Is Seidl's plan optimal for two particles with a Gaussian repulsion?

On a continuous line, the unit cells from x = 0 to 5 have constant densities ρ = A 0.75, B 0.3, C 0.75, D 0.15, E 0.05. Pairs at distance d repel with w = exp(−d²/16). V is the least mean repulsion of any plan, a joint distribution of the 2 positions with density ρ.

Bounds on V are rounded outwards (lower ones down, upper ones up), and percentages come from the printed numbers. Numbers after “at least” are rounded down, and those after “within” up, as is the constant κ.

With ∫xρ = 3.45 and ∫x²ρ ≈ 8.567, the mean d² of a pair is at most 2(8.567 − 11.903/2) = 5.231, which would need a fixed centre of mass. As w is falling and convex in d², V ≥ 0.721.

The running totals of ρ are 0.75, 1.05, 1.8, 1.95, 2. Seidl's plan puts particles where they reach t and t + 1, for t uniform in (0, 1), moving linearly through
t | positions | repulsion, at the unrounded positions
0 | 0, 1.83 | 0.811
0.05 | 0.07, 2 | 0.792
0.75 | 1, 2.93 | 0.792
0.8 | 1.17, 3 | 0.811
0.95 | 1.67, 4 | 0.712
1 | 1.83, 5 | 0.534
Integrating over t gives V ≤ 0.779738. The plan would be optimal if w were convex in d, but w is concave below d ≈ 2.83. The tangent at d = 4.49 stays under w down to 0, and using it on that stretch makes w convex and gives V ≥ 0.681386. The two differ because neighbours come within 1.84.

A plan on cell centres becomes a continuous one, with the same distances, when all particles slide together across their cells. This one gives V ≤ 0.771:
probability | cells | d | repulsion, rounded
0.55 | AC | 2 | 0.779
0.15 | AD | 3 | 0.570
0.05 | AE | 4 | 0.368
0.05 | BB | 0 | 1.000
0.2 | BC | 1 | 0.939

For a lower bound, take any plan and round each coordinate up or down at random, independently and without bias, to a mesh of spacing h. That adds a variance of h²/6 on average, so if w″ ≤ κ the repulsion rises by at most κh²/6 for each pair. Here w″ peaks at d² = 24, and κ = 0.0558 suffices. Whatever the plan, each cell's weight goes equally to its ends, giving node occupations m. So for any potential u on the nodes, the rounded plan costs at least the mesh bound, Σmu + min(repulsion − Σu), minimized over all their configurations. For h = 1, with an optimal u rounded:
x = 0, 1, 2, 3, 4, 5: m = 0.375, 0.525, 0.525, 0.45, 0.1, 0.025; u = 0.302, 0.511, 0.572, 0.411, 0.202, 0
Rounded down, Σmu is 0.8869 and the minimum is −0.144, with particles at 2 and 2.

Finer meshes, with upper bounds from sliding plans across cells of side h (the best of which stands for V in gap/V), give
h | nodes | mesh bound | κh²/6, rounded up | V ≥ | V ≤ | gap/V | time
1 | 6 | 0.742 | 0.010 | 0.732 | 0.771 | 5.2% | 0.01 s
1/2 | 11 | 0.7523 | 0.0024 | 0.7499 | 0.7597 | 1.3% | <0.01 s
1/4 | 21 | 0.75456 | 0.00059 | 0.75397 | 0.75641 | 0.32% | 0.01 s
1/8 | 41 | 0.75527 | 0.00015 | 0.75512 | 0.75573 | 0.081% | 0.02 s
1/16 | 81 | 0.755442 | 0.000037 | 0.755405 | 0.755558 | 0.020% | 0.03 s
1/32 | 161 | 0.755482 | 0.000010 | 0.755472 | 0.755512 | 0.0053% | 0.06 s

In the finest mesh plan, particles can coincide, and the centre of mass has variance 0.062, against 0.31 in Seidl's. A particle's mean distance to its nearest neighbour, by its cell, is (uncertified)
cell | A | B | C | D | E
Seidl's plan | 1.93 | 2.13 | 1.93 | 2.08 | 2.75
mesh plan | 2.43 | 0.59 | 1.75 | 3.19 | 3.85

The best of these bounds are 0.755472 ≤ V ≤ 0.755512, so Seidl's plan is too high by at least 3.2%. Changing the range in w = exp(−d²/s), and taking the better of the mesh h = 1/16 and the bounds from Seidl's plan:
s | V ≥ | V ≤ | Seidl's plan | which is
1 | 0.02188 | 0.02189 | 0.02189 | optimal, as the tangent at d = 1.13 leaves w unchanged at all its distances
6.25 | 0.5221 | 0.5224 | 0.5318 | too high by at least 1.7%
42.25 | 0.8915 | 0.8916 | 0.9098 | too high by at least 2.0%
144 | 0.96556 | 0.96560 | 0.97259 | too high by at least 0.72%